Bottom of the lowest band, from local energies, in a one-dimensional lattice without a centre of inversion

A particle in the infinite continuum has H = −∇² + V, where

V = 2 C₁ − C₂
C₁ = cos x
C₂ = sin 2x

Here x is the position times the lattice's wave number b, and energies are in units of ħ²b²/2m. Bound the least energy E₀, which is measured from V's mean.

Bounds are rounded outwards (lower ones down, upper ones up). Percentages come from the printed numbers.

Term by term V ≥ −(2×1 + 1×1) = −3, and subdividing the cell proves V ≥ v = −2.6. To improve on E₀ ≥ −2.6, write H = (∇ + ∇S)†·(∇ + ∇S) + ε, with S real and periodic. Here ε = V + ∇²S − |∇S|² is the local energy of exp(−S). The first term is nonnegative and annihilates exp(−S), so min ε ≤ E₀ ≤ max ε (Barta).

Build S from C₁ and C₂. Each symmetrized wave C below has −∇²C = tC, so its coefficient in ∇Cᵢ·∇Cⱼ is that in CᵢCⱼ times (tᵢ + tⱼ − t)/2.

wave | t | size at most
C₁ | 1 | 1
C₂ | 4 | 1
C₃ = sin x | 1 | 1
C₄ = cos 2x | 4 | 1
C₅ = sin 3x | 9 | 1
C₆ = cos 4x | 16 | 1

C₁² = 1/2 + (1/2) C₄, so |∇C₁|² = 1/2 − (1/2) C₄
C₁C₂ = (1/2) C₃ + (1/2) C₅, so ∇C₁·∇C₂ = C₃ − C₅
C₂² = 1/2 − (1/2) C₆, so |∇C₂|² = 2 + 2 C₆

For S = s₁C₁ + s₂C₂, ε has mean −0.5 s₁² − 2 s₂², and its terms include C₁ times 2 − s₁ and C₂ times −1 − 4 s₂.

The coefficients 2 and −0.25 would make ∇²S cancel V. Tuned for a term-by-term estimate, S = −0.25 C₂ gives
ε = −0.125 + 2 C₁ − 0.125 C₆.
The waves add up to at most 2.125 in size, so E₀ ≥ −2.25.

Tuned for the true minimum, S = 0.67 C₁ − 0.19 C₂ gives
ε = −0.29665 + 1.33 C₁ − 0.24 C₂ + 0.2546 C₃ + 0.22445 C₄ − 0.2546 C₅ − 0.0722 C₆.
At x = π, ε ≈ −1.47, and subdivision proves −1.48 ≤ ε ≤ 1.5 everywhere.

Since min ε is concave in S, it can be maximized numerically, and then proved by subdivision. The listed waves join S in order of their terms' sizes in the last ε above. The shortfall is measured from the upper end of −1.23079 ≤ E₀ ≤ −1.23078, which Ritz's method and a Schur complement give in 55 fully symmetric functions (the ground state is positive, so it has that symmetry).

waves in S | rounded coefficients of C₁, C₂ | E₀ ≥ | relative shortfall | time
C₁ and C₂ | 0.67, −0.19 | −1.474 | 20% | 5 ms
+ C₃, C₅ | 1.0, −0.13 | −1.277 | 3.8% | 6 ms
+ C₄, C₆ | 1.2, −0.09 | −1.252 | 1.7% | 14 ms
+ 6 more from the previous row's ε | 1.3, −0.10 | −1.2374 | 0.54% | 42 ms
+ 12 more from the previous row's ε | 1.3, −0.10 | −1.2341 | 0.27% | 58 ms

Add one wave to C₁ and C₂ and optimize again. C₃ with a rounded coefficient of 0.44 gives E₀ ≥ −1.313 (removing 66% of the shortfall), C₄ with 0.051 gives −1.460 (5.8%), C₅ with −0.029 gives −1.399 (31%) and C₆ with −0.0040 gives −1.453 (8.6%).

Second-order perturbation theory gives −2²×(1/2)/1 − 1²×(1/2)/4 ≈ −2.125, which is provably too low, by about 73% of |E₀|.